Particular solutions in a convex hexagon

The vertices are A(0, 0), B(8, 0), C(8, 4), D(7, 6), E(1, 6) and F(0, 2), anticlockwise. Enclose the lowest eigenvalues of the continuum −∇² with hard walls.

Bounds are rounded outwards (lower ones down, upper ones up), and the relative error ε is rounded up.

In polar coordinates about a corner, with θ = 0 on the next side and continuous across the polygon, write [ν] = J_ν(0.666r) sin νθ. If ν is a multiple of 180°/angle, this vanishes on both adjacent sides. The sum u of the terms below solves −∇²u = 0.666²u exactly, and is fitted to be small on the walls. Every fit starts from an accurate finite-element estimate of the level.

corner | angle | terms | r, θ at (4, 3) | value there
A | 90° | −1.48[2] − 0.74[4] | 5.000, 36.9° | −0.7472
B | 90° | −0.68[2] | 5.000, 53.1° | −0.3106
C | 153.43° | 0.83[1.173] + 0.81[2.346] − 1.48[3.519] | 4.123, 77.5° | 0.6275
D | 116.57° | 0.53[1.544] − 0.67[3.088] | 4.243, 45.0° | 0.1371
E | 104.04° | 2.1[1.730] + 0.43[3.460] | 4.243, 59.0° | 1.0029
F | 165.96° | 0.05[1.085] − 0.49[2.169] − 1.42[3.254] | 4.123, 104.0° | 0.2866

side | u at its midpoint, corner by corner | proved bound on its size along the side
AB | −0.4563 + 0.0947 + 0.3432 + 0.0235 = 0.0051 | 0.0093
BC | −0.1639 + 0.1923 − 0.4590 + 0.4436 = 0.0130 | 0.017
CD | 0.145 − 0.064 − 0.007 − 0.051 = 0.023 | 0.025
DE | 0.0414 − 0.0723 + 0.3566 − 0.3256 = 0.0001 | 0.025
EF | −0.1376 + 0.0922 + 0.2680 − 0.2252 = −0.0026 | 0.0084
FA | 0.0129 + 0.1783 − 0.2727 + 0.0961 = 0.0146 | 0.016

On the disc of radius 3 about (4, 3), the angular mean of u is 0.9963 J₀(0.666r), whose square integrates to 0.9963²π×3²(J₀² + J₁²), with J₀ = 0.2250 and J₁ = 0.5769 at the rim. So ‖u‖ ≥ 3.28. Then ε = (wall maximum)√area/‖u‖ ≤ 0.025√45/3.28 ≤ 0.052, and Moler–Payne puts a level between 0.666²/(1 ± ε), in [0.421, 0.468]. It is λ₁, since finite elements prove λ₂ ≥ 0.946. Longer sums, with the wavenumber refitted, give:

terms | relative error ε | lower | upper | time
16 | 0.031 | 0.431 | 0.460 | 0.2 s
24 | 0.00082 | 0.44510 | 0.44584 | 0.3 s
32 | 3.7×10⁻⁵ | 0.445450 | 0.445484 | 0.4 s
40 | 5.6×10⁻⁶ | 0.4454641 | 0.4454691 | 0.4 s
48 | 7.8×10⁻⁷ | 0.44546624 | 0.44546695 | 0.4 s

With one corner left out and all 32 terms placed at the others, ε is 0.017 without C (ν = 1.173), 0.011 without F (ν = 1.085), 0.0093 without D (ν = 1.544), 0.0043 without E (ν = 1.730), 2.9×10⁻⁵ without B (ν = 2) and 2.5×10⁻⁵ without A (ν = 2).

Higher levels are enclosed in the same way, and numbered by finite-element bounds on their neighbours.

level | the one before ≤ | the next ≥ | ε, 48 terms | enclosure
2 | 0.446 | 1.26 | 4.3×10⁻⁶ | 0.9535638 to 0.9535721
3 | 0.954 | 1.74 | 2.1×10⁻⁶ | 1.2745149 to 1.2745204
4 | 1.28 | 1.80 | 1.4×10⁻⁵ | 1.765576 to 1.765627